Free energy of the Blume–Capel model on the simple cubic lattice

The infinite simple cubic lattice has a site at each integer (x,y,z). Bonds join sites that differ by (1,0,0), (0,1,0) or (0,0,1). Each site has a spin σ = +1, 0 or −1. The Boltzmann weight has a factor (8/7)^(σᵢσⱼ) for each bond. Z sums these weights on a box of N sites with free boundaries. Bound p = lim (ln Z)/N, which is −βf per site.

Bounds are rounded outwards (lower ones down, upper ones up), and the gaps between them come from the printed numbers.

The best product state found is uniform. Its mean log weight is zero, so its entropy gives p ≥ 1.0986 (Gibbs–Bogoliubov).

Order the sites by z, then y, then x, and write the weight as a product of one factor W per site, which depends on that site and on a few earlier ones, its shield. Summing over the last site turns its W into a number R(shield), and so on backwards, so each site multiplies Z by between min R and max R. Moving a positive factor from some sites in one W to their translates in another leaves p unchanged, and can make R more even. Site 0 is the origin, and its shield is the first k of 1, 2, … = (−1,0,0), (0,−1,0), (0,0,−1), (1,−1,0), (0,1,−1), (1,0,−1), (1,1,−1), (2,−1,0), (0,2,−1). Shield states are listed up to reversing all spins.

With nothing moved, only the sites that interact with site 0 matter.
W = (8/7)^(σ₀σ₁ + σ₀σ₂ + σ₀σ₃), so R(+++) = 1.493 + 1 + 0.670 = 3.163, R(++0) = R(+0+) = R(0++) = 1.306 + 1 + 0.766 = 3.072, R(+0−) = R(+−0) = R(0+−) = R(000) = 3 = 3.000, and otherwise R = 3.018.
Hence, rounding outwards, 3.000 ≤ e^p ≤ 3.163, and 1.098 ≤ p ≤ 1.152.

At k = 5, move factors from 1,2 to 0,4 and 2,3 to 0,5.
W = (8/7)^(σ₀σ₁ + σ₀σ₂ + σ₀σ₃) · (74/73)^(σ₀σ₄ + σ₀σ₅ − σ₁σ₂ − σ₂σ₃). The 122 sums run from R(+0−+−) = 3 = 3.000 to R(+−+++) = 1.2068 + 1.0276 + 0.8750 ≈ 3.109.
Hence, rounding outwards, 3.000 ≤ e^p ≤ 3.110, and 1.098 ≤ p ≤ 1.135.

Next, arbitrary moved factors are optimized for each side separately, the lower one by a local search. The upper bound is then the Markov entropy decomposition, which replaces the entropy per site by that of a site given its shield. Gaps are relative to Δ = p − 1.0986, the gain over uniformly random states, which is 0.0124 at the midpoint of the best bounds.
k | shield states | p ≥ | p ≤ | gap/Δ | time
3 | 14 | 1.098 | 1.135 | 298% | 0.06 s
4 | 41 | 1.099 | 1.124 | 202% | 0.07 s
5 | 122 | 1.102 | 1.121 | 153% | 0.1 s
6 | 365 | 1.1086 | 1.1136 | 40% | 0.1 s
7 | 1,094 | 1.1087 | 1.1133 | 37% | 0.5 s
8 | 3,281 | 1.1087 | 1.1133 | 37% | 2 s
9 | 9,842 | 1.1093 | 1.1126 | 27% | 6 s

Adding (1,0,−1) at k = 6 divides the gap by 3.8, while adding (2,−1,0) at k = 8 doesn't change it to the digits shown. The table's lower bounds first beat the product state's at k = 4. The Bethe approximation, 1.1106, is not excluded by the bounds. At k = 6, the upper bound is 1.152 with nothing moved, 1.1348 with one-site factors and 1.1136 with pairs, as with all factors.

The local distribution that attains the k = 9 upper bound has, uncertified, ⟨σᵢσⱼ⟩ = 0.076 and ⟨σᵢ²⟩ = 0.677, against 0 and 0.667 in the product state. With an added weight w^(σᵢ²) for each site, the bounds on p are these.
w | product state ≥ | k = 6 ≥ | k = 6 ≤
4/5 | 0.955 | 0.9641 | 0.9681
7/8 | 1.011 | 1.0207 | 1.0251
10/11 | 1.035 | 1.0455 | 1.0500
1 | 1.098 | 1.1086 | 1.1136
11/10 | 1.163 | 1.1737 | 1.1792
8/7 | 1.189 | 1.2004 | 1.2060
5/4 | 1.252 | 1.2641 | 1.2702